Necessary and sufficient conditions for the finite-range well 1 + 3r² to bind

In the continuum in three dimensions, H = −∇² − g v(r) (ħ = 1, mass ½), with v(r) = 1 + 3r² for r < 1 and v = 0 beyond. For angular momenta ℓ = 0, 1, 2, 4, 6, 7 and 10, bound the coupling at which the first bound state appears.

Bounds and their coefficients are rounded outwards (lower bounds down, sufficient couplings up). The table of lower bounds and the errors come from the printed numbers.

With t = ln r and λ = ℓ + ½, a sector binds exactly when some w(t), which stands for √r times the radial function, has ∫(w′² + λ²w²) dt < g∫q w² dt, where q = r²v. Hölder's inequality and the sharp Sobolev inequality on the line then require g^p I(p) ≥ C(2λ)^(2p−1), with I(p) = ∫q^p dt and C = p^p Γ(p)²/((p − 1)^(p−1) Γ(2p)) (Glaser–Martin–Grosse–Thirring). p = 1 is Bargmann's condition.

I(1) = ∫₀¹ [r + 3r³] dr = 1/2 + 3/4 = 5/4 = 1.25, so g ≥ 8λ/5
I(5/4) ≈ 1.38434, so g ≥ 1.9877λ^(6/5)
I(3/2) ≈ 1.60916, so g ≥ 1.8597λ^(4/3)
I(2) = ∫₀¹ [r³ + 6r⁵ + 9r⁷] dr = 1/4 + 1 + 9/8 = 19/8 = 2.375, so g ≥ 1.4985λ^(3/2)
I(3) = ∫₀¹ [r⁵ + 9r⁷ + 27r⁹ + 27r¹¹] dr = 1/6 + 9/8 + 27/10 + 9/4 = 749/120 ≈ 6.24167, so g ≥ 1.0487λ^(5/3)
I(4) = ∫₀¹ [r⁷ + 12r⁹ + 54r¹¹ + 108r¹³ + 81r¹⁵] dr = 1/8 + 6/5 + 9/2 + 54/7 + 81/16 = 10417/560 ≈ 18.6018, so g ≥ 0.82622λ^(7/4)
I(6) = ∫₀¹ [r¹¹ + 18r¹³ + 135r¹⁵ + 540r¹⁷ + 1215r¹⁹ + 1458r²¹ + 729r²³] dr = 1/12 + 9/7 + 135/16 + 30 + 243/4 + 729/11 + 243/8 = 728867/3696 ≈ 197.204, so g ≥ 0.61841λ^(11/6)
p → ∞ is Hardy's bound. q peaks at r = 1, and q ≤ 4 gives g ≥ λ²/4.

The resulting lower bounds on g are:
ℓ | p = 1 | 5/4 | 3/2 | 2 | 3 | 4 | 6 | ∞
0 | 0.800 | 0.865 | 0.738 | 0.529 | 0.330 | 0.245 | 0.173 | 0.0625
1 | 2.40 | 3.23 | 3.19 | 2.75 | 2.06 | 1.67 | 1.30 | 0.562
2 | 4.00 | 5.96 | 6.31 | 5.92 | 4.82 | 4.10 | 3.31 | 1.56
4 | 7.20 | 12.0 | 13.8 | 14.3 | 12.8 | 11.4 | 9.74 | 5.06
6 | 10.4 | 18.7 | 22.5 | 24.8 | 23.7 | 21.8 | 19.1 | 10.5
7 | 12.0 | 22.3 | 27.3 | 30.7 | 30.1 | 28.0 | 24.8 | 14.0
10 | 16.8 | 33.4 | 42.7 | 50.9 | 52.7 | 50.6 | 46.0 | 27.5

Martin's s-wave condition is g² ∫v dr ∫r²v dr ≥ 1. Here ∫v dr = 1 + 1 = 2 and ∫r²v dr = 1/3 + 3/5 = 14/15 ≈ 0.933333, so g ≥ 0.731.

Any trial w gives a sufficient coupling, the left side's integral over the right's. Calogero's has a kink at r = R, and the Sobolev optimizers are smooth.
ℓ = 0: √min(r/R, R/r) with R = 0.83 gives 1/1.0109, or 0.990. √sech(ln(r/0.74)) gives (3π/8)/1.18599, or 0.994.
ℓ = 1: min(r/R, R/r)^(3/2) with R = 0.86 gives 3/0.75304, or 3.99. √sech(3 ln(r/0.81)) gives (9π/8)/0.993088, or 3.559.
ℓ = 2: min(r/R, R/r)^(5/2) with R = 0.87 gives 5/0.60868, or 8.22. √sech(5 ln(r/0.84)) gives (15π/8)/0.843744, or 6.982.
ℓ = 4: min(r/R, R/r)^(9/2) with R = 0.9 gives 9/0.44662, or 20.2. sech(9 ln(r/0.86)/2) gives 12/0.745129, or 16.11.
ℓ = 6: min(r/R, R/r)^(13/2) with R = 0.91 gives 13/0.35559, or 36.6. sech(13 ln(r/0.88)/2) gives (52/3)/0.619435, or 27.99.
ℓ = 7: min(r/R, R/r)^(15/2) with R = 0.92 gives 15/0.32329, or 46.4. sech(15 ln(r/0.89)/2) gives 20/0.571278, or 35.01.
ℓ = 10: min(r/R, R/r)^(21/2) with R = 0.93 gives 21/0.25499, or 82.4. sech²(21 ln(r/0.89)/4) gives (168/5)/0.562749, or 59.8.

A validated node count gives the true thresholds, and relative errors are measured from the middle of its interval. The table has them for the better upper bound and for the best finite p above. Its last columns share out the latter's loss, unless that is negligible, between the two inequalities, in the true state (uncertified).
ℓ | between | upper bound's error | p | its error | Hölder's share | Sobolev's
0 | 0.9361 and 0.9362 | 5.8% | 5/4 | 7.6% | 88% | 12%
1 | 3.5084 and 3.5085 | 1.4% | 5/4 | 7.9% | 84% | 16%
2 | 6.8906 and 6.8907 | 1.3% | 3/2 | 8.4% | 88% | 12%
4 | 15.836 and 15.837 | 1.7% | 2 | 9.7% | 88% | 12%
6 | 27.493 and 27.494 | 1.8% | 2 | 9.8% | 86% | 14%
7 | 34.293 and 34.294 | 2.1% | 2 | 10% | 84% | 16%
10 | 58.45 and 58.46 | 2.3% | 3 | 9.8% | 86% | 14%